A sum of squares for two coupled anharmonic coordinates

(a) A particle in two dimensions has H = −∇² + V with V = 4x⁴ + y⁴/4 − x²y + y²/4 (ħ²/2m = 1). E₀ is its lowest energy. Enclose E₀ between a sum of squares and a Gaussian.
(b) As in (a), with V = 4x⁴ + y⁴/4 − x²y + y².
(c) As in (a), with V = 4x⁴ + y⁴/4 − x²y + 4y².

Bounds are rounded outwards (lower ones down, upper ones up). Gaps and percentages come from the rounded numbers as printed.

(a) For any real vector field W, H = ΣAᵢ†Aᵢ + U with Aᵢ = ∂ᵢ + Wᵢ and U = V + div W − |W|². So E₀ ≥ min U.

W = (2x/3, 2y/3) has div W = 4/3 and |W|² = 4x²/9 + 4y²/9, so
  U = 4x⁴ + y⁴/4 − x²y − 4x²/9 − 7y²/36 + 4/3
    = 4(x² − y²/16 − 17/144)² + (15/64)(y² − 73/135)² + (1/2)(xy − x)² + 1469/1215
and E₀ ≥ 1469/1215 > 1.20.

W = (3x/2, y/2) has div W = 2 and |W|² = 9x²/4 + y²/4, so
  U = 4x⁴ + y⁴/4 − x²y − 9x²/4 + 2
    = 4(x² − y/8 − 9/32)² + (1/4)(y² − 1/2)² + (3/16)(y − 3/4)² + 97/64
and E₀ ≥ 97/64 > 1.51.

W = (4x/3, 2y/3 − 1/6) has div W = 2 and |W|² = 16x²/9 + 4y²/9 − 2y/9 + 1/36, so
  U = 4x⁴ + y⁴/4 − x²y − 16x²/9 − 7y²/36 + 2y/9 + 71/36
    = 4(x² − y/8 − 2/9)² + (1/4)(y² − 13/18)² + 5y²/48 + 2131/1296
and E₀ ≥ 2131/1296 > 1.64.

W = (7x/5, 4y/5 − 3x²/5) has div W = 11/5 and |W|² = 9x⁴/25 − 24x²y/25 + 49x²/25 + 16y²/25, so
  U = 91x⁴/25 + y⁴/4 − x²y/25 − 49x²/25 − 39y²/100 + 11/5
    = (91/25)(x² − y/182 − 99/364)² + (1/4)(y² − 4/5)² + x²/50 + (9/910)(y − 11/20)² + 7071/4000
and E₀ ≥ 7071/4000 > 1.76.

Upper bound. Let ψ² be Gaussian with variances (α, β) and mean (0, y₀), so that its kinetic energy is 1/(4α) + 1/(4β). Here ⟨V⟩ = 12α² + y₀⁴/4 + 3y₀²β/2 + 3β²/4 − y₀α + y₀²/4 + β/4. With α = 1/4, β = 1/2 and y₀ = 1/8, E₀ ≤ (1 + 1/2) + (3/4 + 3265/16384 − 1/32 + 33/256) = 41729/16384 < 2.55.

So 1.76 ≤ E₀ ≤ 2.55, a gap of 32% of the zero-point energy. Numerically (uncertified) E₀ ≈ 2.469. On the same scale the lower bounds 1.20, 1.51, 1.64 and 1.76 miss it by 51%, 39%, 34% and 29%, and the upper by 3.3%.

(b) W = (x, y) has div W = 2 and |W|² = x² + y², so
  U = 4x⁴ + y⁴/4 − x²y − x² + 2
    = 4(x² − y/8 − 1/8)² + (1/4)(y² − 2/3)² + (13/48)(y − 3/13)² + 212/117
and E₀ ≥ 212/117 > 1.81.

W = (3x/2, y) has div W = 5/2 and |W|² = 9x²/4 + y², so
  U = 4x⁴ + y⁴/4 − x²y − 9x²/4 + 5/2
    = 4(x² − y/8 − 9/32)² + (1/4)(y² − 1/2)² + (3/16)(y − 3/4)² + 129/64
and E₀ ≥ 129/64 > 2.01.

W = (5x/3, y − 1/6) has div W = 8/3 and |W|² = 25x²/9 + y² − y/3 + 1/36, so
  U = 4x⁴ + y⁴/4 − x²y − 25x²/9 + y/3 + 95/36
    = 4(x² − y/8 − 25/72)² + (1/4)(y² − 1/3)² + (5/48)(y − 1/15)² + 862/405
and E₀ ≥ 862/405 > 2.12.

W = (3x/2, 11y/10 − x²/2) has div W = 13/5 and |W|² = x⁴/4 − 11x²y/10 + 9x²/4 + 121y²/100, so
  U = 15x⁴/4 + y⁴/4 + x²y/10 − 9x²/4 − 21y²/100 + 13/5
    = (15/4)(x² − y²/75 − 23/75)² + (187/750)(y² − 23/44)² + (1/10)(xy + x/2)² + x²/40 + y²/50 + 19177/8800
and E₀ ≥ 19177/8800 > 2.17.

Upper bound. Here ⟨V⟩ = 12α² + y₀⁴/4 + 3y₀²β/2 + 3β²/4 − y₀α + y₀² + β. With α = 1/5, β = 2/5 and y₀ = 0, E₀ ≤ (5/4 + 5/8) + (12/25 + 3/25 + 2/5) = 23/8 < 2.88.

So 2.17 ≤ E₀ ≤ 2.88, a gap of 25% of the zero-point energy. Numerically (uncertified) E₀ ≈ 2.814. On the same scale the lower bounds 1.81, 2.01, 2.12 and 2.17 miss it by 36%, 29%, 25% and 23%, and the upper by 2.3%.

(c) W = (5x/3, 5y/3) has div W = 10/3 and |W|² = 25x²/9 + 25y²/9, so
  U = 4x⁴ + y⁴/4 − x²y − 25x²/9 + 11y²/9 + 10/3
    = 4(x² − y²/8 − y/8 − 25/72)² + (3/16)(y² − y/3 − 1/3)² + x²y² + (11/12)(y − 7/33)² + 2485/891
and E₀ ≥ 2485/891 > 2.78.

W = (3x/2, 2y) has div W = 7/2 and |W|² = 9x²/4 + 4y², so
  U = 4x⁴ + y⁴/4 − x²y − 9x²/4 + 7/2
    = 4(x² − y/8 − 9/32)² + (1/4)(y² − 1/2)² + (3/16)(y − 3/4)² + 193/64
and E₀ ≥ 193/64 > 3.01.

W = (5x/3, 2y − 1/12) has div W = 11/3 and |W|² = 25x²/9 + 4y² − y/3 + 1/144, so
  U = 4x⁴ + y⁴/4 − x²y − 25x²/9 + y/3 + 527/144
    = 4(x² − y/8 − 25/72)² + (1/4)(y² − 1/2)² + (3/16)(y − 1/27)² + 6055/1944
and E₀ ≥ 6055/1944 > 3.11.

W = (3x/2, 2y − x²/4) has div W = 7/2 and |W|² = x⁴/16 − x²y + 9x²/4 + 4y², so
  U = 63x⁴/16 + y⁴/4 − 9x²/4 + 7/2
    = (63/16)(x² − 2/7)² + y⁴/4 + 89/28
and E₀ ≥ 89/28 > 3.17.

Upper bound. Here ⟨V⟩ = 12α² + y₀⁴/4 + 3y₀²β/2 + 3β²/4 − y₀α + 4y₀² + 4β. With α = 1/4, β = 1/4 and y₀ = 0, E₀ ≤ (1 + 1) + (3/4 + 3/64 + 1) = 243/64 < 3.80.

So 3.17 ≤ E₀ ≤ 3.80, a gap of 17% of the zero-point energy. Numerically (uncertified) E₀ ≈ 3.723. On the same scale the lower bounds 2.78, 3.01, 3.11 and 3.17 miss it by 25%, 19%, 16% and 15%, and the upper by 2.1%.